Rydberg blockade on a 25-site patch of the honeycomb lattice, at detuning Δ = −1

25 atoms sit on a triangular grid of spacing 1 (dots are empty):
   .   .   .   1   .   .   .
 .   .   .   2   .   3   4
   .   .   .   5   6   .   .
 7   .   8   9   .  10   .
  11  12   .  13  14   .   .
 .   .  15  16   .  17  18
  19  20   .  21  22   .  23
 .   .   .   .   .  24   .
   .   .   .   .  25   .   .
A radius of 1.9 blockades 69 pairs. No such pair may be doubly excited. In units of half the Rabi frequency, H = −Σ σˣᵢ − Δk on the allowed configurations, where k counts excited atoms and Δ = −1. Bound the lowest energy E₀.

Bounds, including those on Hψ/ψ, ⟨k⟩ and the cliques' levels, are rounded outwards (lower ones down, upper ones up). Widths come from the printed bounds.

Keeping the blockade only inside the cliques {1,2,5}, {3,4}, {6,10,14}, {7,11}, {8,9,12}, {13,15,16,21}, {17,18,23}, {19,20}, {22,24,25} enlarges the space, which can only lower the energy. Each clique is then a superatom whose drive grows as √size, with lowest level −(−1 + √(1 + 4×4))/2 > −1.562, −(−1 + √(1 + 4×3))/2 > −1.303 and −(−1 + √(1 + 4×2))/2 = −1, so E₀ ≥ −1.562 − 5×1.303 − 3×1 = −11.077.

Off-diagonal elements are ≤ 0, so E₀ ≥ min Hψ/ψ for any ψ > 0 (Barta). The N(k) configurations with k excitations leave at most F(k) atoms free to be excited. Take ψ = 0.45ᵏ. Then Hψ/ψ (last column) is lowest for an excited set that leaves the most free:
k | N | such a set | its free atoms | F | −k/0.45 + k − 0.45F ≥
0 | 1 | {} | {1…25} | 25 | −11.25
1 | 25 | {4} | {1,2,5,7…25} | 22 | −11.13
2 | 231 | {1,4} | {7…25} | 19 | −11
3 | 1027 | {1,4,7} | {8,9,10,13…25} | 16 | −10.87
4 | 2411 | {1,4,7,19} | {8,9,10,13,14,16,17,18,21…25} | 13 | −10.74
5 | 3156 | {1,4,7,8,19} | {10,14,16,17,18,21…25} | 10 | −10.62
6 | 2360 | {1,4,7,8,10,19} | {16,18,21…25} | 7 | −10.49
7 | 1006 | {1,4,7,8,10,16,19} | {18,23,24,25} | 4 | −10.36
8 | 237 | {1,4,7,8,10,16,18,19} | {24,25} | 2 | −10.68
9 | 26 | {1,4,7,8,10,16,18,19,24} | {} | 0 | −11
So this ψ gives E₀ ≥ −11.25. From above, ψ = 0.4ᵏ weights the rows by N×0.16ᵏ, mostly k = 0 (5.9%), k = 1 (23.4%), k = 2 (34.6%), k = 3 (24.6%), k = 4 (9.3%) and k = 5 (1.9%). The unrounded weights give ⟨k⟩ ≥ 2.148, so E₀ ≤ −(−1 + 2/0.4)⟨k⟩ ≤ −8.59.

Now let ψ be any function of k. Barta gives E₀ ≥ −10.86 if every ratio r(k) = ψ(k+1)/ψ(k) has F(k)r(k) ≤ 10.86 + k − k/r(k−1). Rounding each down:
  r(0) = 10.86/25 → 0.4344
  r(1) = (10.86 + 1 − 1/0.4344)/22 → 0.4344
  r(2) = (10.86 + 2 − 2/0.4344)/19 → 0.4345
  r(3) = (10.86 + 3 − 3/0.4345)/16 → 0.4347
  r(4) = (10.86 + 4 − 4/0.4347)/13 → 0.4352
  r(5) = (10.86 + 5 − 5/0.4352)/10 → 0.4371
  r(6) = (10.86 + 6 − 6/0.4371)/7 → 0.4475
  r(7) = (10.86 + 7 − 7/0.4475)/4 → 0.5543
  r(8) = (10.86 + 8 − 8/0.5543)/2 → 2.2136
and finally 10.86 + 9 − 9/2.2136 ≈ 16 ≥ 0. This is a tridiagonal eigenproblem with squared off-diagonals (k+1)F(k) = 25, 44, 57, 64, 65, 60, 49, 32, 18. Rayleigh's upper bound replaces F(k) by its mean (k+1)N(k+1)/N(k), giving 25, 2²×231/25 ≈ 37.0, 3²×1027/231 ≈ 40.0, 4²×2411/1027 ≈ 37.6, 5²×3156/2411 ≈ 32.7, 6²×2360/3156 ≈ 26.9, 7²×1006/2360 ≈ 20.9, 8²×237/1006 ≈ 15.1, 9²×26/237 ≈ 8.89.

Or each excited atom brings its own factor:
atoms | neighbours | factor | true occupation ≈
4, 7, 25 | 4: {3,6} | 0.55 | 0.19
1, 19, 23 | 1: {2,3,5} | 0.52 | 0.14
2, 18, 20 | 2: {1,5,6,9} | 0.45 | 0.11
3, 11, 24 | 3: {1,4,5,6,10} | 0.38 | 0.06
8, 10, 21 | 8: {5,9,11,12,13,15} | 0.46 | 0.10
6, 12, 22 | 6: {2,3,4,5,9,10,14} | 0.34 | 0.04
5, 15, 17 | 5: {1,2,3,6,8,9,10,13} | 0.3 | 0.03
9, 14, 16 | 9: {2,5,6,8,12,13,14,16} | 0.39 | 0.05
13 | 13: {5,8,9,10,14,15,16,17,21} | 0.33 | 0.04
Of the 10,480 configurations, none is worse than the first of these three:
  {1,6,12,13,19,22,23} excited, none free: 7 − 3/0.52 − 3/0.34 − 1/0.33 ≥ −10.624
  {2,3,12,13,19,22,23} excited, none free: 7 − 1/0.45 − 1/0.38 − 2/0.34 − 1/0.33 − 2/0.52 ≥ −10.613
  {2,3,11,13,20,22,23} excited, none free: 7 − 2/0.45 − 2/0.38 − 1/0.33 − 1/0.34 − 1/0.52 ≥ −10.603
So E₀ ≥ −10.624, against −11.25 with one factor.

Barta's and Rayleigh's bounds, each optimized separately, with parameters counted after symmetry and widths relative to the 8.8599 that driving provably gains:
  ψ(k), from the two tridiagonal eigenvalues (9 parameters): [−10.8568, −8.6265], 25%
  a factor per excited atom (9 parameters): [−10.5117, −8.8404], 19%
  × a function of k (17 parameters, 0.2 s): [−9.7008, −8.8452], 9.7%
  × a factor per free atom (25 parameters, 0.5 s): [−8.9869, −8.8592], 1.4%
  × pair factors at distance 2 in the blockade graph (57 parameters, 3 s): [−8.9054, −8.8596], 0.52%
  eigenvector (all 10,480 configurations): [−8.8600, −8.8599]

Elsewhere ψ(k) gives [−5.39, −4.82] at Δ = −4, [−14.44, −11.10] at Δ = 0, [−25.27, −21.70] at Δ = 2 and [−180.90, −180.44] at Δ = 20. For large Δ the ends approach −9Δ − 18/Δ and −9Δ − 8.89/Δ.